Weighted Anderson clusters for a spin-(1, ½, 1) Heisenberg strip with three sites, one triangle and one square per cell

Each cell n ∈ ℤ has spins aₙ, bₙ and cₙ of lengths 1, ½ and 1 (ħ = 1), and

H = Σₙ [aₙ·bₙ + bₙ·cₙ − 2 aₙ·cₙ + bₙ·aₙ₊₁ + cₙ·bₙ₊₁].

Bound the ground-state energy per cell, e, by sharing each coupling among its copies in a finite cluster, equally and then optimally.

Gaps and percentage ranges come from the printed, rounded bounds, and the ranges are rounded outwards (lower ends down, upper ends up).

If the translates of K add up to H, then e is at least K's lowest level. All bounds are verified and rounded outwards. On the consecutive sites c₁, a₂, b₂, c₂, a₃ (written c₁…a₃), equal shares give

K = a₂·b₂ + b₂·c₂ − 2 a₂·c₂ + b₂·a₃ + c₁·b₂.

For total spin 7/2, with c₁ + a₂, c₁ + a₂ + b₂ and c₁ + a₂ + b₂ + c₂ of lengths (1, 3/2, 5/2), (2, 3/2, 5/2), (2, 5/2, 5/2) or (2, 5/2, 7/2), the matrix is [[1/2, −√5/5, −√70/5, 0], [−√5/5, −39/10, 16√14/35, 3√70/35], [−√70/5, 16√14/35, 143/70, −3√5/35], [0, 3√70/35, −3√5/35, −9/14]]. The sectors of K begin at −3 for total spin ½ (9 multiplets), −3.5 for 3/2 (12), −4 for 5/2 (9), −4.5 for 7/2 (4) and 0 for 9/2 (1). So e ≥ −4.5.

On a₁…a₃, equal shares give

K = (1/2) (a₁·b₁ + a₂·b₂ + b₁·c₁ + b₂·c₂ + b₁·a₂ + b₂·a₃) − a₁·c₁ − a₂·c₂ + c₁·b₂.

The lowest sectors of K begin at −3.650 for total spin 1 (51 multiplets), −4.050 for 2 (55), −4.283 for 3 (39) and −4.526 for 4 (19). So e ≥ −4.526.

The lowest multiplet has ⟨a₁·b₁⟩ = −0.70 and ⟨a₂·b₂⟩ = −0.58; ⟨b₁·c₁⟩ = −0.66 and ⟨b₂·c₂⟩ = −0.59; ⟨a₁·c₁⟩ = 0.977 and ⟨a₂·c₂⟩ = 0.991; ⟨b₁·a₂⟩ = −0.604 and ⟨b₂·a₃⟩ = −0.577. To first order, moving part of a positive coupling to a copy with a higher mean, or of a negative coupling to a copy with a lower mean, raises the level. Optimizing and rounding gives

K = a₂·b₂ + b₂·c₂ − 2.25 a₁·c₁ + 0.25 a₂·c₂ + b₂·a₃ + c₁·b₂.

The lowest sectors of K begin at −4.172 for total spin 2, −4.454 for 3, −4.4694 for 4 and −4.4694 for 5. So e ≥ −4.470. These shares leave b₁ out altogether. This cluster's −4.469 in the table below uses the shares before rounding.

Matrix-product states of bond dimension χ give e ≤ −4.323 (χ = 2), −4.418 (χ = 4) and −4.423 (χ = 8 to 48). For 8 of the 16 clusters tried, picked by their results, the table has the lower bound with equal shares, that level's total spin, and the bound with optimized shares. A gap is the distance to −4.423 as a fraction of |e| ≈ 4.423.

cluster | spins | states | equal shares | total spin | gap | optimized | gap | time
c₁…a₃ | 5 | 162 | −4.5 | 7/2 | 1.7% | −4.5 | 1.7% | 0.02 s
a₁…c₂ | 6 | 324 | −4.631 | 3 | 4.7% | −4.630 | 4.7% | 0.07 s
b₁…a₃ | 6 | 324 | −4.592 | 3 | 3.8% | −4.5 | 1.7% | 0.06 s
c₁…b₃ | 6 | 324 | −4.592 | 3 | 3.8% | −4.5 | 1.7% | 0.07 s
a₁…a₃ | 7 | 972 | −4.526 | 4 | 2.3% | −4.469 | 1.0% | 0.1 s
c₁…a₄ | 8 | 2916 | −4.464 | 5 | 0.93% | −4.458 | 0.79% | 0.4 s
b₁…a₄ | 9 | 5832 | −4.521 | 9/2 | 2.2% | −4.458 | 0.79% | 0.7 s
a₁…a₄ | 10 | 17496 | −4.483 | 11/2 | 1.4% | −4.451 | 0.63% | 7 s

So −4.451 ≤ e ≤ −4.423. The lower bound comes from the row a₁…a₄, whose shares are listed below. The cluster a₁…c₂, which cuts b₀·a₁, c₀·b₁ on the left and b₂·a₃, c₂·b₃ on the right, leaves an optimized gap of 0.207, which is 2.7 times the 0.077 of b₁…a₃, which cuts a₁·b₁, a₁·c₁, c₀·b₁ on the left and a₃·b₃, a₃·c₃, c₂·b₃ on the right. On c₁…a₄ optimizing gains 0.006. With the rest kept equal, reweighting aₙ·bₙ, bₙ·cₙ, bₙ·aₙ₊₁ and cₙ·bₙ₊₁ alone recovers over 99.9% of the unrounded gain; aₙ·cₙ alone, under 0.1%.

On a₁…a₄, the rounded shares below, listed from left to right, prove e ≥ −4.451. At the optimum, some state of the lowest level gives all copies of a term one mean. The means are uncertified.

term | copies' means at equal shares | new shares | common mean at the optimum | trial state
aₙ·bₙ | −0.70, −0.62, −0.61 | 0.01, 0.73, 0.26 | −0.638 | −0.644
bₙ·cₙ | −0.67, −0.61, −0.61 | 0.06, 0.74, 0.2 | −0.638 | −0.644
aₙ·cₙ | 0.99, 0.98, 0.99 | −0.94, −0.16, −0.9 | 0.988 | 0.986
bₙ·aₙ₊₁ | −0.60, −0.56, −0.61 | 0.04, 0.78, 0.18 | −0.600 | −0.581
cₙ·bₙ₊₁ | −0.66, −0.64 | 0.77, 0.23 | −0.599 | −0.581

The classical energy is −4, so fluctuations deepen it by 10.5 to 11.3%. Linear spin-wave theory gives −4.4121, above [−4.451, −4.423].

With coupling J on aₙ·bₙ, bₙ·cₙ, bₙ·aₙ₊₁ and cₙ·bₙ₊₁, the cluster a₁…a₃ has these rounded best shares. The upper bounds use χ ≤ 16.

J | equal-share bound | shares of aₙ·bₙ | bₙ·cₙ | aₙ·cₙ | bₙ·aₙ₊₁ | e ≥ | e ≤
0.25 | −2.622 | 0, 0.25 | 0.05, 0.2 | −1.75, −0.25 | 0.05, 0.2 | −2.613 | −2.596
0.5 | −3.252 | 0, 0.5 | 0, 0.5 | −2, 0 | 0, 0.5 | −3.231 | −3.202
1.5 | −5.808 | 0, 1.5 | 0, 1.5 | −2.25, 0.25 | 0, 1.5 | −5.714 | −5.651
2 | −7.094 | 0, 2 | 0, 2 | −2.5, 0.5 | 0, 2 | −6.956 | −6.883